Lower bounds from spin-reflection positivity for a C₁₂H₁₂ non-Kekulé diradical with one square in the Pariser–Parr–Pople model

The molecule is C₁₂H₁₂, with the SMILES [CH2]C(=C)C(=C)C=C([CH2])C1=CC=C1. Its 12 carbons, numbered in that order, have one π orbital each, and the 12 bonds are 1–2–3, 4–5, 6–7–8, 9–10–11–12, 2–4, 4–6, 7–9 and 9–12. The Hamiltonian is H = −t Σ hᵢⱼ + U Σ nᵢ↑nᵢ↓ + Σ Vᵢⱼ(nᵢ − 1)(nⱼ − 1), where hᵢⱼ = Σσ (c†ᵢσ cⱼσ + h.c.) hops along a bond. Here t = 2.4 eV and U = 11.26 eV. The geometry is idealized as flat, with bonds of 1.4 Å, regular rings, radial bonds from the rings and 120° angles in the chains; 1–2–4–5, 2–4–6–7, 4–6–7–9 and 6–7–9–10 are trans. The last sum has each pair of atoms once. At r Å apart, Vᵢⱼ is Ohno's form U/√(1 + (Ur/14.4)²) rounded to 0.01 eV, which at the shortest distances gives 7.59 eV at 1.40 Å, 6.11 eV at 1.98 Å and 5.25 eV at 2.425 Å.

E(M) is the lowest energy of this finite lattice model with 12 π electrons and Sᶻ = M, that is, with total spin at least M. We certify these energies and the spin gap.

Bounds are rounded outwards (lower ones down, upper ones up), unless marked ≈. Differences and percentages come from the printed numbers, and errors marked < are rounded up.

Atoms 1, 3, 4, 7, 10 and 12 form one sublattice, against six in the other, and we start from half the difference, M = 0. Exchange particles and holes for the down spins, with a sign on one sublattice. A state becomes a 924×924 matrix W, indexed by the occupations a of six up electrons and b of six down holes. H acts as L(W) = TW + WT + D∘W, where T is the spinless hopping, ∘ multiplies entries, and D(a, b) = ½Σᵢⱼ Vᵢⱼ(aᵢ − bᵢ)(aⱼ − bⱼ) with Vᵢᵢ = 11.26 eV. Moving one electron from atom 1 to 2 costs D = 11.26 − 7.59 = 3.67 eV. The matrix V has no eigenvalue below 1.72 eV, so the cross term −a·Vb is minus a Gram matrix.

Replacing a Hermitian W by |W| can't raise that term and changes no other, so some lowest state has W₀ ⪰ 0 (Lieb). If W ≻ 0 and L(W) ⪰ eW, then E(0) tr(W₀W) = tr(W₀L(W)) ≥ e tr(W₀W). This matrix form of Barta's bound needs only 924×924 factorizations for 853,776 amplitudes. The Hückel levels are ±5.492, ±4.800, ±3.394, ±2.098 and 0 (four times) eV. W = 1 has L(W) = 2T, so the lowest six give e ≈ 2×(−15.784) = −31.568 eV. The best determinant found gives −21.78462 eV and a converged Lanczos vector −22.85575 eV. Errors below are measured from the latter, as shares of the correlation energy between the two, 1.07113 eV.

The matrix exp(−βT) is a projected spin-density-wave state, and multiplying its entries by exp(−gD), a Jastrow factor, keeps it positive (β and g are in 1/eV). With tr W² = 1 and δ = 10⁻⁷ added to the diagonal, the largest e and the Rayleigh quotient bracket E(0) (a dash is below −100):

β | g = 0 | g = 0.02 | g = 0.05 | g = 0.07 | g = 0.1
0.3 | [−36, −21.4] | [−25.7, −21.2] | [−24.5, −20.6] | [−24.8, −20.1] | [−25.3, −19.3]
0.5 | [–, −21.95] | [−72, −22.26] | [−26.9, −22.40] | [−23.81, −22.31] | [−24.4, −21.91]
0.7 | [–, −21.5] | [–, −22.09] | [−38, −22.55] | [−26.3, −22.64] | [−24.5, −22.51]
1.5 | [–, −20.7] | [–, −21.4] | [−63, −22.23] | [−44, −22.51] | [−34, −22.62]
3 | [–, −20.5] | [–, −21.3] | [−76, −22.13] | [−64, −22.43] | [−56, −22.58]
10 | [–, −20.5] | [–, −21.3] | [–, −22.13] | [–, −22.43] | [–, −22.58]

The best lower bound here, at β = 0.5 and g = 0.07, errs by 89%, and the best upper bound, at β = 0.7 and g = 0.07, by 20%. Lanczos vectors grown from W = 1 needn't be positive, so δ is tuned for their lower bounds.

steps | least eigenvalue of W | δ | E(0) ≥ | error | E(0) ≤ | error
4 | −0.02 | 0.03 | −25.94 | 288% | −19.481 | 315%
8 | −0.006 | 0.03 | −24.16 | 122% | −22.595 | 24%
12 | −0.001 | 0.01 | −24.98 | 198% | −22.789 | 6.2%
16 | −0.001 | 0.01 | −24.37 | 141% | −22.816 | 3.7%
24 | −5×10⁻⁴ | 0.003 | −23.47 | 57% | −22.8511 | 0.43%
32 | −3×10⁻⁴ | 0.003 | −23.84 | 92% | −22.8544 | 0.13%
48 | −10⁻⁵ | 10⁻⁴ | −22.97 | 11% | −22.85575 | <0.0010%

After 139 Lanczos steps, W's eigenvalues begin 0.521, 0.520, 0.364, 0.363 and 0.158, and six of the 924 are below 10⁻⁷. With δ = 10⁻⁹ it proves −22.85576 ≤ E(0) ≤ −22.85575 eV, in 14 s. Other sectors go the same way.

M | size of W | free electrons | E(M) ≥ | E(M) ≤ | E(M) − E(M − 1)
0 | 924 | −31.568 | −22.8558 | −22.8557 | –
1 | 792 | −31.568 | −22.7838 | −22.7837 | [0.0719, 0.0721]
2 | 495 | −31.568 | −22.5023 | −22.5022 | [0.2814, 0.2816]
3 | 220 | −27.372 | −19.4699 | −19.4698 | [3.0323, 3.0325]
4 | 66 | −20.584 | −14.4799 | −14.4798 | [4.9899, 4.9901]
5 | 12 | −10.984 | −7.6090 | −7.6089 | [6.8708, 6.8710]
6 | 1 | 0.000 | 0.0000 | 0.0000 | [7.6089, 7.6090]

So the ground state is a singlet, and the lowest state of higher spin is 0.0719 to 0.0721 eV above it, against 0.000 eV for free electrons.